Positive kernels for the spin-½ chain with Ising couplings 1/r³, short-range XX bonds and short-range Ising bonds

Each site n ∈ ℤ has a spin Sₙ of length ½ (ħ = 1), and

H = Σₙ Σᵣ J(r) SᶻₙSᶻₙ₊ᵣ + Σₙ [SˣₙSˣₙ₊₁ + SʸₙSʸₙ₊₁ + 0.5 SᶻₙSᶻₙ₊₁],

with J(r) = 1/r³ for every r ≥ 1. Bound the ground-state energy per site, e, with no cut-off on the range.

Bounds are rounded outwards (lower ones down, upper ones up), and each term of a lower bound, such as the self-energy, is rounded down. Gaps and percentages come from the printed numbers.

For a block of ℓ adjacent spins with total spin T, let Q(ℓ) = (Tᶻ)² ≥ 0. Summed over positions, it holds each pair at distance r < ℓ with weight 2(ℓ − r), and each (Sᶻₙ)² with weight ℓ. Since J = 1, 1/8, 1/27, 1/64, 1/125, 1/216, … is convex, the numbers a(ℓ) = [J(ℓ − 1) − 2J(ℓ) + J(ℓ + 1)]/2 are positive: a(4) ≈ 0.00689, a(5) ≈ 0.00213, a(6) ≈ 0.000828, a(7) ≈ 0.000376, …. Per site, the sum of a(ℓ)Q(ℓ) over ℓ ≥ 4 is ½G(0) (Sᶻₙ)² + Σᵣ G(r) SᶻₙSᶻₙ₊ᵣ, where G equals J for r ≥ 3 and continues inwards along a straight line, G(2) = 101/1728, G(1) = 23/288 and G(0) = 175/1728. G is called a positive kernel because this operator is nonnegative. Odd blocks have half-integer spin and Q ≥ 1/4, so it is even at least (1/4)[a(5) + a(7) + …] ≥ 0.0006.

Taking that operator out of H leaves J − G = 265/288 at r = 1 and 115/1728 at r = 2, the short-range terms, and the self-energy −(175/3456) (Sᶻₙ)² = −175/13824. Apart from that constant, this is the sum of the translates of

K = (409/576) (Sᶻ₁Sᶻ₂ + Sᶻ₂Sᶻ₃) + (115/1728) Sᶻ₁Sᶻ₃ + (1/2) (Sˣ₁Sˣ₂ + Sʸ₁Sʸ₂ + Sˣ₂Sˣ₃ + Sʸ₂Sʸ₃),

and so at least K's lowest level per site. The sectors of K begin at −0.5660 for total Sᶻ = ±½ (3 states) and 2569/6912 ≈ 0.372 for ±3/2 (1). So e ≥ −0.566 − 0.0127 + 0.0006 = −0.5781.

A matrix-product state of bond dimension 24, with blocks of over 49 spins bounded piecewise by Cauchy–Schwarz, gives e ≤ −0.513. It has ⟨Q(4)⟩ = 0.21, ⟨Q(5)⟩ = 0.28, ⟨Q(6)⟩ = 0.23, ⟨Q(7)⟩ = 0.29 and ⟨Q(12)⟩ = 0.26. Its Σ a(ℓ)[⟨Q(ℓ)⟩ − min Q(ℓ)] over 4 ≤ ℓ ≤ 49 is 0.0018, which is 3% of the gap from −0.513 down to −0.5781.

Using only blocks with ℓ ≥ 6 gives G(0), …, G(4) ≈ 0.0249, 0.0215, 0.0181, 0.0147, 0.01137, so J − G ≈ 0.9785, 0.1069, 0.0223, 0.0043. Sharing each remaining term unevenly among its copies on five spins gives

K = 0.2 Sᶻ₁Sᶻ₂ + 0.53925 Sᶻ₂Sᶻ₃ + 0.53925 Sᶻ₃Sᶻ₄ + 0.2 Sᶻ₄Sᶻ₅ + 0.1069 Sᶻ₂Sᶻ₄ + 0.01115 Sᶻ₁Sᶻ₄ + 0.01115 Sᶻ₂Sᶻ₅ + 0.0043 Sᶻ₁Sᶻ₅ + 0.2 (Sˣ₁Sˣ₂ + Sʸ₁Sʸ₂) + 0.3 (Sˣ₂Sˣ₃ + Sʸ₂Sʸ₃) + 0.3 (Sˣ₃Sˣ₄ + Sʸ₃Sʸ₄) + 0.2 (Sˣ₄Sˣ₅ + Sʸ₄Sʸ₅).

The sectors of K begin at −0.5381 for total Sᶻ = ±½, −0.307 for ±3/2 and 0.403 for ±5/2. So e ≥ −0.5381 − 0.0032 (self-energy) + 0.0001 (odd blocks) − 0.0001 (rounding of the couplings) = −0.5413.

Below, couplings that fit in a cluster are bounded by minimizing over density matrices with equal left and right marginals. The longer ones are each set to their least value, −0.25 J(r), or absorbed in a kernel that equals J at those distances. It is the straight line, or an optimized one that may hold any squares of weighted sums of 25 adjacent spins and reweight the odd blocks. A gap is the distance to −0.513 as a fraction of |e| ≈ 0.513.

spins | ΣJ beyond the cluster | bond by bond | gap | straight line | gap | optimized | gap | its time
3 | 0.077 | −0.594 | 16% | −0.578 | 13% | −0.578 | 13% | 0.1 s
4 | 0.040 | −0.591 | 15% | −0.578 | 13% | −0.578 | 13% | 0.2 s
5 | 0.024 | −0.547 | 6.6% | −0.541 | 5.5% | −0.541 | 5.5% | 0.2 s
6 | 0.016 | −0.546 | 6.4% | −0.541 | 5.5% | −0.541 | 5.5% | 0.3 s
7 | 0.012 | −0.532 | 3.7% | −0.529 | 3.1% | −0.529 | 3.1% | 0.5 s
8 | 0.0088 | −0.532 | 3.7% | −0.529 | 3.1% | −0.529 | 3.1% | 3 s

Altogether −0.529 ≤ e ≤ −0.513. The lower bound comes from the table's optimized entry for seven spins, by a separate certificate that is not printed. On eight spins the optimized kernel leaves a gap of 0.016, 1.2 times smaller than the 0.019 from bounding far bonds one by one. The kernels there, and the uncertified means of SᶻₙSᶻₙ₊ᵣ, are:

r | J | straight-line G | optimized G | mean with the optimized G | in the trial state
0 | – | 0.0066 | 0.0078 | – | –
1 | 1.0 | 0.0060 | 0.0074 | −0.166 | −0.165
2 | 0.13 | 0.0054 | 0.0069 | 0.089 | 0.089
3 | 0.037 | 0.0049 | 0.0062 | −0.085 | −0.078
4 | 0.016 | 0.0043 | 0.0053 | 0.074 | 0.064
5 | 0.0080 | 0.0037 | 0.0044 | −0.085 | −0.060
6 | 0.0046 | 0.0031 | 0.0036 | 0.089 | 0.055
7 | 0.0029 | 0.0025 | 0.0028 | −0.166 | −0.052